Ground-state bootstrap of a pair of double wells

On the whole of ℝ², with ħ = 1, H = ½(p_x² + p_y²) + V and
  V = −(x² + y²) + (x⁴ + y⁴) + (x² − y²)² − 0.1x.
Bound the ground energy E₀ on both sides.

Bounds, including derived ones, are rounded outwards (lower ones down, upper ones up). Widths, growth factors and percentages come from the printed numbers, and keep two significant digits.

Expanded, V = 2x⁴ − 2x²y² + 2y⁴ − x² − y² − 0.1x. The ground state is invariant under y → −y. The partial derivatives of V are
  V_x = 8x³ − 4xy² − 2x − 0.1
  V_y = −4x²y + 8y³ − 2y
Stationarity, ⟨[H, O]⟩ = 0, gives
  O = xp_x: ⟨p_x²⟩ = 8⟨x⁴⟩ − 4⟨x²y²⟩ − 2⟨x²⟩ − 0.1⟨x⟩
  O = yp_y: ⟨p_y²⟩ = −4⟨x²y²⟩ + 8⟨y⁴⟩ − 2⟨y²⟩
  O = p_x: 8⟨x³⟩ − 4⟨xy²⟩ − 2⟨x⟩ − 0.1 = 0
So E₀ = ⟨ε⟩, with ε = 6x⁴ − 6x²y² + 6y⁴ − 2x² − 2y² − 0.15x.

Every state has ⟨O†O⟩ ≥ 0, and the ground state also has ⟨O†[H, O]⟩ ≥ 0, as O cannot lower its energy. For O = ∂_x + W, with a polynomial W, these are ⟨P⟩ ≥ 0 and ⟨N⟩ ≥ 0, where
  P = xV_x + W² − W_x, N = ½V_xx − 2WV_x + 0.5|∇W|², and likewise in the other variables.

From below:
  O = ∂_x + 0.8x + 0.1x²: P₁ = 8.01x⁴ − 4x²y² + 0.16x³ − 1.36x² − 0.3x − 0.8
  O = ∂_y + 0.8y: P₂ = −4x²y² + 8y⁴ − 1.36y² − 0.8
  ε − 0.5P₁ − 0.5P₂ = 1.995x⁴ − 2x²y² + 2y⁴ − 0.08x³ − 1.32x² − 1.32y² + 0.8
This equals −0.16 + vᵀGv, where the positive pivots of G's Gaussian elimination show that it is a sum of squares:
  v = (y², x², x, 1), G = [2, −1, 0, −0.66; −1, 1.995, −0.04, −0.68; 0, −0.04, 0.04, 0; −0.66, −0.68, 0, 0.96], pivots ≈ 2.0, 1.5, 0.039, 0.041
Hence E₀ ≥ −0.16.

From above:
  O = ∂_x + 4.2x: N₃ = −67.2x⁴ + 33.6x²y² + 28.8x² − 2y² + 0.84x + 7.82
  O = ∂_y + 4.3y: N₄ = 34.4x²y² − 68.8y⁴ − 2x² + 29.2y² + 8.245
  −ε − 0.1N₃ − 0.1N₄ = 0.72x⁴ − 0.8x²y² + 0.88y⁴ − 0.68x² − 0.72y² + 0.066x − 1.6065
This equals −2.33 + vᵀGv:
  v = (y², x², x, 1), G = [0.88, −0.4, 0, −0.36; −0.4, 0.72, 0, −0.36; 0, 0, 0.04, 0.033; −0.36, −0.36, 0.033, 0.7235], pivots ≈ 0.88, 0.54, 0.040, 0.040
Hence E₀ ≤ 2.33.

Give weight 1 to x and y and weight 2 to each momentum. Both conditions, for all O up to a total weight, and stationarity, for products of two such O, form a semidefinite program in the moments. Its least and greatest ⟨H⟩ bound E₀, and its duals are checked exactly. The width between the bounds is relative to the zero-point energy, E₀ − min V ≈ 1.58.

constraints | free moments | lower | upper | width | seconds
⟨V⟩ with position moments only | 8 | −0.5716 | none | — | 0.02
weight 2, without ⟨O†[H, O]⟩ ≥ 0 | 7 | −0.08 | none | — | 0.02
weight 2 (8 operators) | 10 | −0.08 | 2.21 | 1.4 | 0.03
weight 3 (16 operators) | 20 | 0.987 | 1.27 | 0.18 | 0.07
weight 4 (30 operators) | 30 | 1.01057 | 1.024 | 0.0085 | 0.2
weight 5 (50 operators) | 48 | 1.0111323 | 1.01125 | 7.4×10⁻⁵ | 0.8
weight 6 (80 operators) | 65 | 1.01113957 | 1.01114045 | 5.6×10⁻⁷ | 2
weight 7 (120 operators) | 93 | 1.01113968 | 1.01113970 | 1.3×10⁻⁸ | 11

Trial states give E₀ ≤ 1.022 (Hartree product) and E₀ ≤ 1.01113969 (44 oscillator states a variable). The bootstrap's upper bound passes the first at weight 5.

With constraints left out at weight 5, each bound's distance from the opposite end of the best interval, [1.01113968, 1.01113969], grows by the factor in brackets:

restriction | lower | upper
no product of two momenta | 1.01076 (×51) | 1.0143 (×29)
no O above weight 2 mixes variables | 1.0032 (×1100) | 1.071 (×540)
⟨O†[H, O]⟩ ≥ 0 only to weight 4, stationarity kept | 1.01057 (×77) | 1.024 (×120)
⟨O†O⟩ only to weight 4 | 1.011105 (×4.7) | 1.0141 (×27)
no O of weight 5 acts on y | 1.01068 (×62) | 1.0191 (×72)

The same constraints bound other means. The further columns are uncertified.

mean of | certified at weight 5 | a loose optimum at weight 2, without ⟨O†[H, O]⟩ ≥ 0 | Hartree product state
x | [0.03932, 0.03944] | 0.0091 | 0.038
x² | [0.31145, 0.31150] | 0.65 | 0.31
y² | [0.31067, 0.31072] | 0.65 | 0.31
x²y² | [0.10879, 0.10884] | 0.42 | 0.094
x⁴ | [0.24334, 0.24338] | 0.42 | 0.23
p_x² | [0.88468, 0.88480] | 0.39 | 0.89

O = y + 0.01xy + 0.09x²y − 0.13y³ has zero mean, ⟨O[H, O]⟩ ≤ 0.4247 and ⟨O²⟩ ≥ 0.2708, so E₁ − E₀ ≤ 1.569 (diagonalization gives 1.564). The variance of y is at least 0.31, so the dipole sum rule makes its polarizability at least 4 × 0.31² ≥ 0.384. A Gaussian with variances 0.27 and 0.27, centred at (0.03, 0), gives E₀ ≤ 1.114, above the best upper bound by 6.5% of the zero-point energy.